Free energy of the Ising antiferromagnet in a field on the quartz net with two types of bond

The infinite quartz net has sites A, B and C in each cell (x,y,z). With a bare letter meaning cell 0, the bonds of type 1 are the translates of A–B, A–B(−1,0,0), A–C(−1,0,−1), A–C(0,−1,−1) and B–C; those of type 2 are the translates of B–C(0,−1,0). Each site has a spin + or −, and δᵢⱼ is 1 for equal spins and 0 otherwise, while uᵢ is 1 for + and 0 for −. The Boltzmann weight has a factor (2/3)^δᵢⱼ for each bond of type 1, (1/6)^δᵢⱼ for each bond of type 2 and 3^uᵢ for each site. Up to a shift of the energy's zero, that is H = −ΣJσᵢσⱼ − hΣσᵢ with βJ₁ = −0.203, βJ₂ = −0.896 and βh = 0.549. Z sums these weights on a box of N sites with free boundaries. Bound p = lim (ln Z)/N, which is −βf per site.

Bounds are rounded outwards (lower ones down, upper ones up). Gaps and percentages come from the printed numbers.

Label sublattices by z mod 2, and give the states +, − independent probabilities (8/9, 1/9) on A₀; (3/7, 4/7) on A₁; (1/5, 4/5) on B₀ and C₁; (12/13, 1/13) on B₁ and C₀. By Gibbs–Bogoliubov, p is at least any state's entropy plus its mean log weight, here 0.4292 + 0.5529 ln(2/3) + (16/195) ln(1/6) + 0.5939 ln 3, so p ≥ 0.7104.

Order the sites by z, then y, then x, then letter, and write the weight as a product of one factor W per site, which depends on that site and on a few earlier ones, its shield. Summing over the last site turns its W into a number R(shield), and so on backwards, so each site multiplies Z by between min R and max R. Moving a positive factor from some sites in one W to their translates in another leaves p unchanged, and can make R more even. Each site is numbered 0, and its shield 1, 2, … is the first k of its list, but always includes those before the semicolon, with which it interacts.
A: B(−1,0,0), C(−1,0,−1), C(0,−1,−1); C(0,−1,0), C(0,0,−1), C(1,−1,−1), C(1,−1,0), C(1,0,−1), C(0,1,−1), C(−1,1,−1), C(−1,0,0)
B: A, C(0,−1,0); C(0,0,−1), C(1,−1,−1), C(1,−1,0), C(1,0,−1), C(0,1,−1), C(−1,1,−1), C(−1,0,0), C(2,−1,−1), C(2,−1,0)
C: B; C(1,−1,0), C(0,1,−1), C(−1,1,−1), C(0,0,−1), C(1,0,−1), C(−1,0,0), C(2,−1,0), C(0,−1,0), C(−1,2,−1), C(1,1,−1)

With nothing moved, only the sites that interact with site 0 matter.
A: W = (2/3)^(δ₀₁ + δ₀₂ + δ₀₃) · 3^u₀, so R(+++) = 8/9 + 1 = 17/9, R(++−) = R(+−+) = R(−++) = 4/3 + 2/3 = 2, R(+−−) = R(−+−) = R(−−+) = 2 + 4/9 = 22/9, R(−−−) = 3 + 8/27 = 89/27.
B: W = (2/3)^δ₀₁ · (1/6)^δ₀₂ · 3^u₀, so R(++) = 1/3 + 1 = 4/3, R(+−) = 2 + 1/6 = 13/6, R(−+) = 1/2 + 2/3 = 7/6, R(−−) = 3 + 1/9 = 28/9.
C: W = (2/3)^δ₀₁ · 3^u₀, so R(+) = 2 + 1 = 3, R(−) = 3 + 2/3 = 11/3.
Hence 17/9 × 7/6 × 3 ≤ e^(3p) ≤ 89/27 × 28/9 × 11/3, and 0.629 ≤ p ≤ 1.210.

At k = 1, move factors from 1 of A to 0 of B; 2 of A to 0 of C; 3 of A to 0 of C; 1 of B to 0 of A and 2 of B to 0 of C.
A: W = (2/3)^(δ₀₁ + δ₀₂ + δ₀₃) · 3^u₀ · (6/5)^(u₁ + u₂ + u₃) · (9/10)^u₀, so R(+++) = 864/625 + 216/125 = 1944/625, R(++−) = R(+−+) = R(−++) = 216/125 + 24/25 = 336/125, R(+−−) = R(−+−) = R(−−+) = 54/25 + 8/15 = 202/75, R(−−−) = 27/10 + 8/27 = 809/270.
B: W = (2/3)^δ₀₁ · (1/6)^δ₀₂ · 3^u₀ · (5/6)^u₀ · (10/9)^u₁ · (11/6)^u₂, so R(++) = 275/486 + 55/27 = 1265/486, R(+−) = 50/27 + 5/27 = 55/27, R(−+) = 55/72 + 11/9 = 143/72, R(−−) = 5/2 + 1/9 = 47/18.
C: W = (2/3)^δ₀₁ · 3^u₀ · (5/6)^(2u₀) · (6/11)^u₀, so R(+) = 25/33 + 1 = 58/33, R(−) = 25/22 + 2/3 = 119/66.
Hence 336/125 × 143/72 × 58/33 ≤ e^(3p) ≤ 1944/625 × 47/18 × 119/66, and 0.746 ≤ p ≤ 0.895.

At k = 4, move factors from 1,2 of B to 0,4 of A; 1 of A to 0 of B; 2 of A to 0 of C; 4 of A to 0 of C; 3 of A to 0 of C; 1 of B to 0 of A and 2 of B to 0 of C.
A: W = (2/3)^(δ₀₁ + δ₀₂ + δ₀₃) · 3^u₀ · (9/7)^δ₀₄ · (13/11)^(u₁ + u₂ + u₃) · (10/11)^(u₀ + u₄), so R(++++) = 3.060, R(+++−) = 3.456, R(++−+) = R(+−++) = R(−+++) = 2.825, R(++−−) = R(+−+−) = R(−++−) = 2.890, R(+−−+) = R(−+−+) = R(−−++) = 2.989, R(+−−−) = R(−+−−) = R(−−+−) = 2.149 + 0.675 = 2.824, R(−−−+) = 3.188 + 0.269 = 3.457, R(−−−−) = 3.108.
B: W = (2/3)^δ₀₁ · (1/6)^δ₀₂ · 3^u₀ · (7/9)^δ₁₂ · (11/13)^u₀ · (11/10)^u₁ · (13/7)^u₂, so R(+−++) = R(+−+−) = R(+−−+) = R(+−−−) = 1.862 + 0.183 = 2.045, R(−+++) = R(−++−) = R(−+−+) = R(−+−−) = 0.786 + 1.238 = 2.024, R(−−++) = R(−−+−) = R(−−−+) = R(−−−−) = 1.9744 + 0.0864 ≈ 2.061, and otherwise R = 2.037.
C: W = (2/3)^δ₀₁ · 3^u₀ · (11/13)^(2u₀) · (11/10)^u₀ · (7/13)^u₀, so R(−+++) = R(−++−) = R(−+−+) = R(−+−−) = R(−−++) = R(−−+−) = R(−−−+) = R(−−−−) = 1.272 + 0.667 = 1.939, and otherwise R = 1.848.
Hence, rounding outwards, 2.824 × 2.023 × 1.848 ≤ e^(3p) ≤ 3.458 × 2.061 × 1.939, and 0.785 ≤ p ≤ 0.876.

Next, arbitrary moved factors are optimized for each side separately, the lower one by a local search. The upper bound is then the Markov entropy decomposition, which replaces the entropy per site by that of a site given its shield. Gaps are relative to Δ = p − 0.6059, the gain over uniformly random states, which is 0.208 at the midpoint of the best bounds.
k | shield states | p ≥ | p ≤ | gap/Δ | time
1 | 14 | 0.778 | 0.877 | 48% | 0.07 s
2 | 16 | 0.778 | 0.863 | 41% | 0.09 s
3 | 24 | 0.778 | 0.859 | 39% | 0.09 s
4 | 48 | 0.800 | 0.837 | 18% | 0.08 s
5 | 96 | 0.804 | 0.825 | 10% | 0.1 s
7 | 384 | 0.8108 | 0.8176 | 3.3% | 0.2 s
9 | 1,536 | 0.8116 | 0.8161 | 2.2% | 1 s
11 | 6,144 | 0.8121 | 0.8155 | 1.6% | 14 s

Adding C(0,−1,0) for A, C(1,−1,−1) for B and C(−1,1,−1) for C at k = 4 divides the gap by 2.2, while adding C(0,0,−1) for B and C(0,1,−1) for C at k = 3 removes 4.7% of it. The Bethe approximation, 0.8135, is not excluded by the bounds. At k = 7, the upper bound is 1.210 with nothing moved, 0.8770 with one-site factors, 0.8207 with pairs, 0.8179 with triples and 0.8176 with four-site factors, as with all factors.

The local distribution that attains the k = 11 upper bound has, uncertified, ⟨δᵢⱼ⟩ = 0.419 on type 1, ⟨δᵢⱼ⟩ = 0.171 on type 2 and ⟨uᵢ⟩ = 0.597, against 0.332, 0.246 and 0.594 in the product state. With the weight 3^(uᵢ) changed to w^(uᵢ), the bounds on p are these.
w | product state ≥ | k = 7 ≥ | k = 7 ≤
3/2 | 0.320 | 0.4163 | 0.4256
2 | 0.477 | 0.5748 | 0.5832
5/2 | 0.603 | 0.7029 | 0.7104
3 | 0.710 | 0.8108 | 0.8176
4 | 0.885 | 0.9872 | 0.9927
5 | 1.027 | 1.1291 | 1.1336
8 | 1.345 | 1.4421 | 1.4448